Ground-state bootstrap of coupled anharmonic modes

On the whole of ℝ², with ħ = 1, H = ½(p_x² + p_y²) + V and
  V = 0.5x² + 0.1x⁴ − 0.5y² + 0.5y⁴ + 0.25x²y² + 0.5xy − 0.5xy³.
Bound the ground energy E₀ on both sides.

Bounds, including derived ones, are rounded outwards (lower ones down, upper ones up). Widths, growth factors and percentages come from the printed numbers, and keep two significant digits.

The ground state is invariant under (x, y) → (−x, −y). The partial derivatives of V are
  V_x = 0.4x³ + 0.5xy² − 0.5y³ + x + 0.5y
  V_y = 0.5x²y − 1.5xy² + 2y³ + 0.5x − y
Stationarity, ⟨[H, O]⟩ = 0, gives
  O = xp_x: ⟨p_x²⟩ = 0.4⟨x⁴⟩ + 0.5⟨x²y²⟩ − 0.5⟨xy³⟩ + ⟨x²⟩ + 0.5⟨xy⟩
  O = yp_y: ⟨p_y²⟩ = 0.5⟨x²y²⟩ − 1.5⟨xy³⟩ + 2⟨y⁴⟩ + 0.5⟨xy⟩ − ⟨y²⟩
  O = xp_y − yp_x: 0.1⟨x³y⟩ − 1.5⟨x²y²⟩ + 1.5⟨xy³⟩ + 0.5⟨y⁴⟩ + 0.5⟨x²⟩ − 2⟨xy⟩ − 0.5⟨y²⟩ = 0
So E₀ = ⟨ε⟩, with ε = 0.3x⁴ + 0.75x²y² − 1.5xy³ + 1.5y⁴ + x² + xy − y².

Every state has ⟨O†O⟩ ≥ 0, and the ground state also has ⟨O†[H, O]⟩ ≥ 0, as O cannot lower its energy. For O = ∂_x + W, with a polynomial W, these are ⟨P⟩ ≥ 0 and ⟨N⟩ ≥ 0, where
  P = xV_x + W² − W_x, N = ½V_xx − 2WV_x + 0.5|∇W|², and likewise in the other variables.

From below:
  O = ∂_x + 1.2x + 0.1y: P₁ = 0.4x⁴ + 0.5x²y² − 0.5xy³ + 2.44x² + 0.74xy + 0.01y² − 1.2
  O = ∂_y + 0.1x + 0.7y: P₂ = 0.5x²y² − 1.5xy³ + 2y⁴ + 0.01x² + 0.64xy − 0.51y² − 0.7
  ε − 0.5P₁ − 0.5P₂ = 0.1x⁴ + 0.25x²y² − 0.5xy³ + 0.5y⁴ − 0.225x² + 0.31xy − 0.75y² + 0.95
This equals 0.59 + vᵀGv, where the positive pivots of G's Gaussian elimination show that it is a sum of squares:
  v = (y², xy, x², 1), G = [0.5, −0.25, 0.05, −0.375; −0.25, 0.15, 0, 0.155; 0.05, 0, 0.1, −0.1125; −0.375, 0.155, −0.1125, 0.36], pivots ≈ 0.50, 0.025, 0.070, 0.011
Hence E₀ ≥ 0.59.

From above:
  O = ∂_x + 1.5x + 0.1y: N₃ = −1.2x⁴ − 0.08x³y − 1.5x²y² + 1.4xy³ + 0.1y⁴ − 2.4x² − 1.7xy + 0.15y² + 1.63
  O = ∂_y + 0.1x + 2.3y: N₄ = −0.1x³y − 2x²y² + 6.5xy³ − 9.2y⁴ + 0.15x² − 3.6xy + 7.6y² + 2.15
  −ε − 0.4N₃ − 0.2N₄ = 0.18x⁴ + 0.052x³y + 0.25x²y² − 0.36xy³ + 0.3y⁴ − 0.07x² + 0.4xy − 0.58y² − 1.082
This equals −1.39 + vᵀGv:
  v = (y², xy, x², 1), G = [0.3, −0.18, 0.02, −0.29; −0.18, 0.21, 0.026, 0.2; 0.02, 0.026, 0.18, −0.035; −0.29, 0.2, −0.035, 0.308], pivots ≈ 0.30, 0.10, 0.16, 0.017
Hence E₀ ≤ 1.39.

Give weight 1 to x and y and weight 2 to each momentum. Both conditions, for all O up to a total weight, and stationarity, for products of two such O, form a semidefinite program in the moments. Its least and greatest ⟨H⟩ bound E₀, and its duals are checked exactly. The width between the bounds is relative to the zero-point energy, E₀ − min V ≈ 1.06.

constraints | free moments | lower | upper | width | seconds
⟨V⟩ with position moments only | 8 | −0.1379 | none | — | 0.01
weight 2, without ⟨O†[H, O]⟩ ≥ 0 | 7 | 0.629 | none | — | 0.02
weight 2 (8 operators) | 7 | 0.629 | 1.252 | 0.59 | 0.03
weight 3 (16 operators) | 15 | 0.9223 | 0.979 | 0.053 | 0.04
weight 4 (30 operators) | 24 | 0.927092 | 0.9287 | 0.0015 | 0.1
weight 5 (50 operators) | 39 | 0.92712060 | 0.9271249 | 4.1×10⁻⁶ | 0.4
weight 6 (80 operators) | 55 | 0.92712071 | 0.92712075 | 3.8×10⁻⁸ | 2

Trial states give E₀ ≤ 0.9320 (Hartree product) and E₀ ≤ 0.92712072 (44 oscillator states a variable). The bootstrap's upper bound passes the first at weight 4.

With constraints left out at weight 4, each bound's distance from the opposite end of the best interval, [0.92712071, 0.92712072], grows by the factor in brackets:

restriction | lower | upper
momenta appear in no product | 0.9186 (×300) | 1.250 (×200)
no product of two momenta | 0.92685 (×9.4) | 0.9288 (×1.1)
no O above weight 2 mixes variables | 0.9223 (×170) | 0.950 (×14)
⟨O†[H, O]⟩ ≥ 0 only to weight 3, stationarity kept | 0.9223 (×170) | 0.979 (×33)
⟨O†O⟩ only to weight 3 | 0.9224 (×160) | 0.954 (×17)

The same constraints bound other means. The further columns are uncertified.

mean of | certified at weight 4 | a loose optimum at weight 2, without ⟨O†[H, O]⟩ ≥ 0 | Hartree product state
x² | [0.39115, 0.39132] | 0.4365 | 0.39
y² | [0.4320, 0.4361] | 0.69 | 0.43
xy | [0.00383, 0.00470] | −0.045 | 0 within 10⁻⁴
x⁴ | [0.44212, 0.44256] | 0.2155 | 0.44
p_x² | [0.64259, 0.64277] | 0.58 | 0.65

The loose optimum has ⟨x⁴⟩/⟨x²⟩² = 1.13, while the true ratio is in [2.887, 2.893]. O = 0.06x + y − 0.02x²y + 0.05xy² has zero mean, ⟨O[H, O]⟩ ≤ 0.4974 and ⟨O²⟩ ≥ 0.4308, so E₁ − E₀ ≤ 1.155 (diagonalization gives 1.127). A Gaussian with variances 0.39 and 0.4 gives E₀ ≤ 0.9527, above the best upper bound by 2.4% of the zero-point energy.